A sum of squares for two coupled anharmonic coordinates

(a) A particle in two dimensions has H = −∇² + V with V = x⁴ − x²y²/4 + y⁴/4 + x²/4 (ħ²/2m = 1). E₀ is its lowest energy. Enclose E₀ between a sum of squares and a Gaussian.
(b) As in (a), with V = x⁴ − x²y²/4 + y⁴/4 + 2x².
(c) As in (a), with V = x⁴ − x²y²/4 + y⁴/4 + 9x².

Bounds are rounded outwards (lower ones down, upper ones up). Gaps and percentages come from the rounded numbers as printed.

(a) For any real vector field W, H = ΣAᵢ†Aᵢ + U with Aᵢ = ∂ᵢ + Wᵢ and U = V + div W − |W|². So E₀ ≥ min U.

W = (2x/3, 2y/3) has div W = 4/3 and |W|² = 4x²/9 + 4y²/9, so
  U = x⁴ − x²y²/4 + y⁴/4 − 7x²/36 − 4y²/9 + 4/3
    = (x² − y²/8 − 7/72)² + (15/64)(y² − 1)² + 353/324
and E₀ ≥ 353/324 > 1.08.

W = (x, y/2) has div W = 3/2 and |W|² = x² + y²/4, so
  U = x⁴ − x²y²/4 + y⁴/4 − 3x²/4 − y²/4 + 3/2
    = (x² − y²/8 − 3/8)² + (15/64)(y² − 11/15)² + 37/30
and E₀ ≥ 37/30 > 1.23.

Upper bound. Let ψ² be Gaussian with variances (α, β) and mean 0, so that its kinetic energy is 1/(4α) + 1/(4β). Here ⟨V⟩ = 3α² − αβ/4 + 3β²/4 + α/4. With α = 1/3 and β = 2/3, E₀ ≤ (3/4 + 3/8) + (1/3 − 1/18 + 1/3 + 1/12) = 131/72 < 1.82.

So 1.23 ≤ E₀ ≤ 1.82, a gap of 33% of the zero-point energy. Numerically (uncertified) E₀ ≈ 1.765. On the same scale the lower bounds 1.08 and 1.23 miss it by 39% and 30%, and the upper by 3.1%.

(b) W = (2x/3, 2y/3) has div W = 4/3 and |W|² = 4x²/9 + 4y²/9, so
  U = x⁴ − x²y²/4 + y⁴/4 + 14x²/9 − 4y²/9 + 4/3
    = (x² − y²/8 + 5/18)² + (15/64)(y² − 4/5)² + x² + 448/405
and E₀ ≥ 448/405 > 1.106.

W = (3x/2, y/2) has div W = 2 and |W|² = 9x²/4 + y²/4, so
  U = x⁴ − x²y²/4 + y⁴/4 − x²/4 − y²/4 + 2
    = (x² − y²/8 − 1/8)² + (15/64)(y² − 3/5)² + 19/10
and E₀ ≥ 19/10 = 1.9.

Upper bound. Here ⟨V⟩ = 3α² − αβ/4 + 3β²/4 + 2α. With α = 1/4 and β = 1/2, E₀ ≤ (1 + 1/2) + (3/16 − 1/32 + 3/16 + 1/2) = 75/32 < 2.344.

So 1.900 ≤ E₀ ≤ 2.344, a gap of 19% of the zero-point energy. Numerically (uncertified) E₀ ≈ 2.3060. On the same scale the lower bounds 1.106 and 1.900 miss it by 52% and 18%, and the upper by 1.6%.

(c) W = (x, y) has div W = 2 and |W|² = x² + y², so
  U = x⁴ − x²y²/4 + y⁴/4 + 8x² − y² + 2
    = (x² − y²/8)² + (15/64)(y² − 32/15)² + 8x² + 14/15
and E₀ ≥ 14/15 > 0.933.

W = (3x, 2y/3) has div W = 11/3 and |W|² = 9x² + 4y²/9, so
  U = x⁴ − x²y²/4 + y⁴/4 − 4y²/9 + 11/3
    = (x² − y²/8)² + (15/64)(y² − 128/135)² + 4199/1215
and E₀ ≥ 4199/1215 > 3.455.

Upper bound. Here ⟨V⟩ = 3α² − αβ/4 + 3β²/4 + 9α. With α = 1/6 and β = 2/3, E₀ ≤ (3/2 + 3/8) + (1/12 − 1/36 + 1/3 + 3/2) = 271/72 < 3.764.

So 3.455 ≤ E₀ ≤ 3.764, a gap of 8.3% of the zero-point energy. Numerically (uncertified) E₀ ≈ 3.7234. On the same scale the lower bounds 0.933 and 3.455 miss it by 75% and 7.2%, and the upper by 1.1%.